Where the heavier nuclei go in LiH₅⁷⁺ as a piece of the body-centred cubic lattice

Sites 1–6 are fixed at (0,0,0), (0,2,0), (1,1,1), (2,0,0), (2,2,0) and (2,2,2), in units of 1.6/√3. Arrangement I has Li on 1; II has Li on 2; III has Li on 3; IV has Li on 5; V has Li on 6. The other sites hold protons. An electron in ℝ³ has H = −½Δ − Σ Zᵢ/rᵢ in atomic units, Zᵢ being the 6 charges and rᵢ its distances to them. How do I, II, III, IV and V rank by the ground energy E, and by E + U with the nuclear repulsion U?

Bounds are rounded outwards (lower ones down, upper ones up). Differences and the percentage come from the printed bounds.

First, each one's point group, its repulsion, and the upper bound from an atomic orbital exp(−Zᵢrᵢ) on the best site:
I (Cs): U = 7/1.6 + 9/√(10.24/3) + 6/√(20.48/3) + 3/3.2 is in [12.48028, 12.48029]. Site 1 feels the potential 1/1.6 + 2/1.85 + 1/2.61 + 1/3.2 ≈ 2.40, and gives E ≤ −6.90.
II (C₁): U = 7/1.6 + 9/√(10.24/3) + 8/√(20.48/3) + 1/3.2 is in [12.62075, 12.62076]. Site 2 feels the potential 1/1.6 + 2/1.85 + 2/2.61 ≈ 2.47, and gives E ≤ −6.97.
III (Cs): U = 15/1.6 + 5/√(10.24/3) + 4/√(20.48/3) + 1/3.2 is in [13.92476, 13.92477]. Site 3 feels the potential 5/1.6 ≈ 3.13, and gives E ≤ −7.62.
IV (Cs): U = 7/1.6 + 11/√(10.24/3) + 6/√(20.48/3) + 1/3.2 is in [12.93782, 12.93783]. Site 5 feels the potential 1/1.6 + 3/1.85 + 1/2.61 ≈ 2.63, and gives E ≤ −7.13.
V (Cs): U = 7/1.6 + 7/√(10.24/3) + 8/√(20.48/3) + 3/3.2 is in [12.16322, 12.16323]. Site 6 feels the potential 1/1.6 + 1/1.85 + 2/2.61 + 1/3.2 ≈ 2.24, and gives E ≤ −6.74.

By Lieb's monotonicity theorem, E can't fall if none of the 15 distances shrinks. No matching of equal nuclei does that for any two of I, II, III, IV and V.

Write E = −k²/2. Relative to −½Δ + k²/2, each k/rᵢ has the eigenvalue 1/n on the nth shell of Sturmians (hydrogen orbitals with exponent k) about its site. Raising these to 1/(N+1) past shell N can only strengthen the attraction, and dropping them only weaken it, so finite matrices enclose E (Birman–Schwinger). The table has these enclosures, and how many of the 10 pairs they order.
N | I | II | III | IV | V | by E | by E+U | time
2 | [−10.9, −4.6] | [−10.9, −4.6] | [−10.9, −4.9] | [−10.9, −4.7] | [−10.9, −4.6] | 0 | 0 | 60 ms
4 | [−8.13, −5.69] | [−8.13, −5.75] | [−8.33, −6.61] | [−8.16, −5.97] | [−8.10, −5.46] | 0 | 0 | 0.1 s
6 | [−7.39, −6.32] | [−7.42, −6.45] | [−7.88, −7.30] | [−7.52, −6.68] | [−7.29, −6.10] | 1 | 0 | 0.3 s
8 | [−7.15, −6.62] | [−7.20, −6.73] | [−7.76, −7.47] | [−7.33, −6.92] | [−7.02, −6.43] | 4 | 4 | 1.6 s

N = 8 leaves open I/II, I/IV, I/V, II/IV, II/V, IV/V in E, and I/II, I/IV, I/V, II/IV, II/V, IV/V in E + U. The ground state is invariant under its point group, and the same shells give a floor ρ under the second invariant level. So an invariant Gaussian trial function with variance σ² has Temple's E ≥ ⟨H⟩ − σ²/(ρ − ⟨H⟩).
I: 441 functions (13 s) give E ≤ ⟨H⟩ ≤ −6.935867 and σ² ≤ 0.000463; with ρ = −4.72, E(I) ≥ −6.935867 − 0.000463/2.215867 ≥ −6.93608.
II: 678 functions (16 s) give E ≤ ⟨H⟩ ≤ −7.006491 and σ² ≤ 0.000461; with ρ = −4.74, E(II) ≥ −7.006491 − 0.000461/2.266491 ≥ −7.00670.
IV: 441 functions (12 s) give E ≤ ⟨H⟩ ≤ −7.164116 and σ² ≤ 0.000470; with ρ = −4.73, E(IV) ≥ −7.164116 − 0.000470/2.434116 ≥ −7.16431.
V: 441 functions (13 s) give E ≤ ⟨H⟩ ≤ −6.775540 and σ² ≤ 0.000448; with ρ = −4.7, E(V) ≥ −6.775540 − 0.000448/2.07554 ≥ −6.77576.

With the best bounds above, the differences in E are IV − III in [0.45, 0.60], II − IV in [0.15741, 0.15782], I − II in [0.07041, 0.07084] and V − I in [0.16010, 0.16054]. So III < IV < II < I < V. The widest enclosure is 17% of the least difference between III and V, 0.84424. The differences in E + U are I − V in [0.15651, 0.15697], II − I in [0.06962, 0.07007], IV − II in [0.15924, 0.15967] and III − IV in [0.39, 0.54]. So V < I < II < IV < III.